Two strictly correlated electrons in a dot of 11 squares

In the continuous plane, the density ρ is constant on unit squares, listed with their lowest corners: A (1,0) 0.1, B (1,1) 0.35, C (2,1) 0.35, D (0,2) 0.15, E (1,2) 0.15, F (2,2) 0.15, G (3,2) 0.15, H (0,3) 0.15, J (1,3) 0.15, K (2,3) 0.15, L (3,3) 0.15. Pairs at distance d repel with w = 1/d. V is the least mean repulsion of any plan, a joint distribution of the 2 positions with density ρ.

Bounds on V are rounded outwards (lower ones down, upper ones up). Gaps come from the printed numbers.

With ∫rρ = (3.95, 4.7) and ∫r²ρ ≈ 22.53, the mean d² of a pair is at most about 2(22.53 − 37.69/2) = 7.37, which would need a fixed centre of mass. As w is falling and convex in d², V ≥ 0.368.

A plan on cell centres becomes a continuous one, with the same distances, when all particles slide together across their cells. This one gives V ≤ 0.433:
probability | cells | d² | repulsion, rounded
0.05 | AE | 4 | 0.500
0.05 | AF | 5 | 0.447
0.05 | BG | 5 | 0.447
0.15 | BK | 5 | 0.447
0.15 | BL | 8 | 0.354
0.05 | CD | 5 | 0.447
0.15 | CH | 8 | 0.354
0.15 | CJ | 5 | 0.447
0.1 | DF | 4 | 0.500
0.1 | EG | 4 | 0.500

For a lower bound, take any plan and round each coordinate up or down at random, independently and without bias, to a mesh of spacing h. That adds a variance of h²/6 on average, so if w″ ≤ κ the repulsion rises by at most κh²/6 for each pair and axis, or κh²/3 in all. Lowering 1/d to (3c² − d²)/(2c³) for d < c makes κ = 2/c³. Whatever the plan, each cell's weight goes equally to its corners, giving node occupations m. So for any potential u on the nodes, the rounded plan costs at least the mesh bound, Σmu + min(repulsion − Σu), minimized over all their configurations. For h = 1 and c = 2.6, with an optimal u rounded:
y = 0, x = 1, 2: m = 0.025, 0.025; u = 0.005, 0.022
y = 1, x = 1, 2, 3: m = 0.1125, 0.2, 0.0875; u = 0.093, 0.137, 0.093
y = 2, x = 0, 1, 2, 3, 4: m = 0.0375, 0.1625, 0.25, 0.1625, 0.0375; u = 0.056, 0.174, 0.237, 0.174, 0.056
y = 3, x = 0, 1, 2, 3, 4: m = 0.075, 0.15, 0.15, 0.15, 0.075; u = 0.039, 0.157, 0.209, 0.157, 0.039
y = 4, x = 0, 1, 2, 3, 4: m = 0.0375, 0.075, 0.075, 0.075, 0.0375; u = 0, 0.076, 0.093, 0.076, 0
Rounded down, Σmu is 0.2693 and the minimum is 0.1022, with particles at (1, 0) and (2, 3).

Finer meshes, with upper bounds from sliding plans across cells of side h (the best of which stands for V in gap/V), give
h | nodes | c | mesh bound | κh²/3, rounded up | V ≥ | V ≤ | gap/V | time
1 | 20 | 2.6 | 0.371 | 0.038 | 0.333 | 0.433 | 25% | 0.02 s
1/2 | 61 | 2.5 | 0.388 | 0.011 | 0.377 | 0.409 | 8.0% | 0.02 s
1/3 | 124 | 2.4 | 0.3935 | 0.0054 | 0.3881 | 0.4039 | 3.9% | 0.04 s
1/4 | 209 | 2.3 | 0.3966 | 0.0035 | 0.3931 | 0.4029 | 2.4% | 0.07 s
1/6 | 445 | 2.3 | 0.3971 | 0.0016 | 0.3955 | 0.4017 | 1.5% | 0.3 s
1/8 | 769 | 2.3 | 0.3974 | 0.0009 | 0.3965 | 0.4014 | 1.2% | 1 s

Averages over the finest plan (uncertified):
one electron in | its partner's position | distance
A, around (1.5, 0.5) | (2.1, 2.8) | 2.4
B, around (1.5, 1.5) | (3.0, 3.4) | 2.5
C, around (2.5, 1.5) | (1.0, 3.3) | 2.5
D, around (0.5, 2.5) | (2.9, 2.1) | 2.5
E, around (1.5, 2.5) | (3.2, 1.8) | 2.4
F, around (2.5, 2.5) | (0.7, 1.7) | 2.5
G, around (3.5, 2.5) | (1.1, 2.1) | 2.5
H, around (0.5, 3.5) | (2.4, 1.8) | 2.6
J, around (1.5, 3.5) | (2.3, 1.2) | 2.4
K, around (2.5, 3.5) | (1.6, 1.2) | 2.5
L, around (3.5, 3.5) | (1.6, 1.8) | 2.6